Local energies of the spin-(½, 1) XXZ bond-alternating chain with rhombic anisotropy

Each cell n ∈ ℤ has spins aₙ and bₙ of lengths ½ and 1 (ħ = 1), and

H = Σₙ [aˣₙbˣₙ + aʸₙbʸₙ − 0.5 aᶻₙbᶻₙ − (bˣₙaˣₙ₊₁ + bʸₙaʸₙ₊₁) + 0.5 bᶻₙaᶻₙ₊₁ − [(bˣₙ)² − (bʸₙ)²]].

Bound the ground-state energy per cell, e, by Barta's inequality with Jastrow functions.

Bounds are rounded outwards (lower ones down, upper ones and ⟨H⟩ up). Gaps come from the printed bounds.

Turning a₁, b₂, a₃, b₄, … by π about z leaves no positive off-diagonal element. The ground state is then nonnegative, so for any ψ > 0, e is an average of the local energy Hψ/ψ per cell over configurations, and at least its minimum. For spins of length s and z component m, put ψ = φ Π √binomial(2s, s + m). A step from m to m ± 1 then contributes s ∓ m in place of a square root. A pattern lists the sites in the order a₁, b₁, a₂, … and repeats. In patterns, +, 0 and − are m = 1, 0 and −1.

For φ = 1 the local energy is −1 on ↑+, −3 on ↑−, −2 on ↑+↑−, −1.75 on ↑+↓0 and −2.5 on ↑+↓−, and a search of all patterns finds nothing lower than −3.

For φ = Πₙ u^((bᶻₙ)²), lowering aᶻₙ and raising bᶻₙ multiplies φ by u^(2bᶻₙ + 1); lowering bᶻₙ and raising aᶻₙ₊₁, by u^(−2bᶻₙ + 1); lowering bᶻₙ twice, by 1 (with the values before the move).

pattern | local energy | at u = 2
↑+ | −1 | −1.0000
↑0 | −u | −2.0000
↑− | −1 − 2u⁻¹ | −2.0000
↑+↑0 | −0.5 − 0.5u | −1.5000
↑+↓0 | −0.75 − 0.5(u⁻¹ + u) | −2.0000

Each piece of the local energy depends on at most two consecutive spins, so a configuration is a path through overlapping words, and the lowest is a cycle. The table shows a few, including the lowest from a search of them all, the pattern ↑0, so e ≥ −2.

A matrix-product state of bond dimension 16 gives e ≤ −1.68632. Each row below optimizes one factor for every product of z components of its type and of even degree. Distances count places in the order above. The factors printed above were simplified, so a row of the same type can do better. A gap is the distance to −1.68632 as a fraction of |e| ≈ 1.68632.

products | factors | e ≥ | gap | some lowest patterns | ⟨H⟩ in ψ | time
one site | 1 | −2 | 19% | ↑−, ↓+, ↓0 | −1.59999 | 0.01 s
pairs, distance ≤ 1 | 3 | −1.798 | 6.6% | ↑−, ↓+, ↑+↓− | −1.6777 | 0.01 s
pairs, distance ≤ 2 | 5 | −1.766 | 4.7% | ↑−, ↓+, ↑+↓− | −1.6829 | 0.03 s
pairs, distance ≤ 3 | 7 | −1.752 | 3.9% | ↑+↓−, ↑0↓+↓+, ↑+↑0↓−↓0 | −1.6832 | 0.04 s
pairs, distance ≤ 4 | 9 | −1.750 | 3.8% | ↓+, ↑+↓+↓−, ↑+↑0↓−↓0 | −1.6833 | 0.2 s
degree ≤ 4, distance ≤ 2 | 9 | −1.714 | 1.6% | ↑+↓−, ↑−↓+, ↑+↑0↓−↓0 | −1.68554 | 0.08 s
degree ≤ 4, distance ≤ 3 | 19 | −1.6957 | 0.56% | ↑−, ↑+↓−, ↑0↓0↓+↑0↓− | −1.68620 | 0.3 s

So local energies and that state give −1.6957 ≤ e ≤ −1.68632. The lower bound comes from the optimized factors of the row “degree ≤ 4, distance ≤ 3”, by a separate certificate that is not printed. For comparison, locally translation-invariant density matrices on six spins give e ≥ −1.68644 (0.4 s), a gap of 0.00012, which is 78 times narrower than the 0.00938 of local energies. Altogether, with those density matrices, −1.68644 ≤ e ≤ −1.68632.